A ferromagnet with one antiferromagnetic bond on a graph of eight sites and ten bonds

For spins ½, Dᵢⱼ = 1/4 − Sᵢ·Sⱼ projects a pair on its singlet. Up to which K is the polarized state, of energy 0, a ground state?
  (a) H = 3D₁₂ + D₁₃ + D₂₄ + D₃₄ + 4D₃₅ + 4D₄₆ + 4D₄₇ + 4D₅₈ + 4D₇₈ − K·D₃₆
  (b) H = 3D₁₂ + 3D₁₃ + 3D₂₄ + D₃₄ + 3D₃₅ + 4D₃₆ + 3D₄₇ + D₅₈ + D₇₈ − K·D₄₆
  (c) H = D₁₂ + D₁₃ + D₂₄ + D₃₅ + D₃₆ + D₄₆ + D₄₇ + D₅₈ + D₇₈ − K·D₃₄
  (d) H = D₁₂ + 4D₁₃ + 4D₂₄ + 4D₃₅ + 4D₃₆ + 4D₄₆ + 4D₄₇ + D₅₈ + D₇₈ − K·D₃₄

Bounds are rounded outwards (lower ones down, upper ones up).

(a) By the octopus inequality of Caputo, Liggett and Richthammer, a star of positive couplings obeys Σᵢ JᵢDₖᵢ ≥ Σ JᵢJⱼDᵢⱼ/ΣJ, summed over the pairs of its ends, just as a star of conductances equals a mesh. Remove sites 1, 2, 5, 7, 8 and 4 in turn:
  3D₁₂ + D₁₃ ≥ (3/4)D₂₃
  (3/4)D₂₃ + D₂₄ ≥ (3/7)D₃₄, making (10/7)D₃₄
  4D₃₅ + 4D₅₈ ≥ 2D₃₈
  4D₄₇ + 4D₇₈ ≥ 2D₄₈
  2D₃₈ + 2D₄₈ ≥ D₃₄, making (17/7)D₃₄
  (17/7)D₃₄ + 4D₄₆ ≥ (68/45)D₃₆
So H ≥ (68/45 − K)D₃₆, whatever the number of flipped spins.

One flipped spin with amplitudes cᵢ has 2⟨ψ|Dᵢⱼ|ψ⟩ = (cᵢ − cⱼ)². Take the network's voltages, in reverse order: c₃ = 45, c₆ = 0,
  c₄ = (17c₃ + 28c₆)/45 = 17
  c₈ = (c₃ + c₄)/2 = 31
  c₇ = (c₄ + c₈)/2 = 24
  c₅ = (c₃ + c₈)/2 = 38
  c₂ = (4c₄ + 3c₃)/7 = 29
  c₁ = (3c₂ + c₃)/4 = 33
Then 2⟨ψ|H|ψ⟩ = 3·4² + 12² + 12² + 28² + 4·7² + 4·17² + 4·7² + 4·7² + 4·7² − 45²K = 3060 − 2025K. The threshold is exactly K = 68/45 ≈ 1.5111.

Subtracting the mean of c leaves this unchanged, and makes the squared norm 7225 − 217²/8 = 10711/8. At K = 2, then, the ground-state energy is at least 68/45 − 2 = −22/45 ≥ −0.4889 and at most (3060 − 4050)/(2·(10711/8)) ≤ −0.3697. Numerically (uncertified) it is −0.381.

(b) Remove sites 1, 2, 5, 7, 8 and 3 in turn:
  3D₁₂ + 3D₁₃ ≥ (3/2)D₂₃
  (3/2)D₂₃ + 3D₂₄ ≥ D₃₄, making 2D₃₄
  3D₃₅ + D₅₈ ≥ (3/4)D₃₈
  3D₄₇ + D₇₈ ≥ (3/4)D₄₈
  (3/4)D₃₈ + (3/4)D₄₈ ≥ (3/8)D₃₄, making (19/8)D₃₄
  (19/8)D₃₄ + 4D₃₆ ≥ (76/51)D₄₆
So H ≥ (76/51 − K)D₄₆.

The voltages are c₄ = 153, c₆ = 0,
  c₃ = (19c₄ + 32c₆)/51 = 57
  c₈ = (c₃ + c₄)/2 = 105
  c₇ = (3c₄ + c₈)/4 = 141
  c₅ = (3c₃ + c₈)/4 = 69
  c₂ = (2c₄ + c₃)/3 = 121
  c₁ = (c₂ + c₃)/2 = 89
Then 2⟨ψ|H|ψ⟩ = 3·32² + 3·32² + 3·32² + 96² + 3·12² + 4·57² + 3·12² + 36² + 36² − 153²K = 34884 − 23409K. The threshold is exactly K = 76/51 ≈ 1.4902.

The squared norm becomes 84887 − 735²/8 = 138871/8. At K = 2, then, the ground-state energy is at least 76/51 − 2 = −26/51 ≥ −0.5099 and at most (34884 − 46818)/(2·(138871/8)) ≤ −0.3437. Numerically it is −0.361.

(c) Remove sites 1, 2, 5, 6, 7 and 8 in turn:
  D₁₂ + D₁₃ ≥ (1/2)D₂₃
  (1/2)D₂₃ + D₂₄ ≥ (1/3)D₃₄
  D₃₅ + D₅₈ ≥ (1/2)D₃₈
  D₃₆ + D₄₆ ≥ (1/2)D₃₄, making (5/6)D₃₄
  D₄₇ + D₇₈ ≥ (1/2)D₄₈
  (1/2)D₃₈ + (1/2)D₄₈ ≥ (1/4)D₃₄, making (13/12)D₃₄
So H ≥ (13/12 − K)D₃₄.

The voltages are c₃ = 12, c₄ = 0,
  c₈ = (c₃ + c₄)/2 = 6
  c₇ = (c₄ + c₈)/2 = 3
  c₆ = (c₃ + c₄)/2 = 6
  c₅ = (c₃ + c₈)/2 = 9
  c₂ = (2c₄ + c₃)/3 = 4
  c₁ = (c₂ + c₃)/2 = 8
Then 2⟨ψ|H|ψ⟩ = 4² + 4² + 4² + 3² + 6² + 6² + 3² + 3² + 3² − 12²K = 156 − 144K. The threshold is exactly K = 13/12 ≈ 1.0833.

The squared norm becomes 386 − 48²/8 = 98. At K = 2, then, the ground-state energy is at least 13/12 − 2 = −11/12 ≥ −0.9167 and at most (156 − 288)/(2·98) = −33/49 ≤ −0.6734. Numerically it is −0.754.

(d) Remove sites 1, 2, 5, 6, 7 and 8 in turn:
  D₁₂ + 4D₁₃ ≥ (4/5)D₂₃
  (4/5)D₂₃ + 4D₂₄ ≥ (2/3)D₃₄
  4D₃₅ + D₅₈ ≥ (4/5)D₃₈
  4D₃₆ + 4D₄₆ ≥ 2D₃₄, making (8/3)D₃₄
  4D₄₇ + D₇₈ ≥ (4/5)D₄₈
  (4/5)D₃₈ + (4/5)D₄₈ ≥ (2/5)D₃₄, making (46/15)D₃₄
So H ≥ (46/15 − K)D₃₄.

The voltages are c₃ = 30, c₄ = 0,
  c₈ = (c₃ + c₄)/2 = 15
  c₇ = (4c₄ + c₈)/5 = 3
  c₆ = (c₃ + c₄)/2 = 15
  c₅ = (4c₃ + c₈)/5 = 27
  c₂ = (5c₄ + c₃)/6 = 5
  c₁ = (c₂ + 4c₃)/5 = 25
Then 2⟨ψ|H|ψ⟩ = 20² + 4·5² + 4·5² + 4·3² + 4·15² + 4·15² + 4·3² + 12² + 12² − 30²K = 2760 − 900K. The threshold is exactly K = 46/15 ≈ 3.0667.

The squared norm becomes 2738 − 120²/8 = 938. At K = 4, then, the ground-state energy is at least 46/15 − 4 = −14/15 ≥ −0.9334 and at most (2760 − 3600)/(2·938) = −30/67 ≤ −0.4477. Numerically it is −0.487.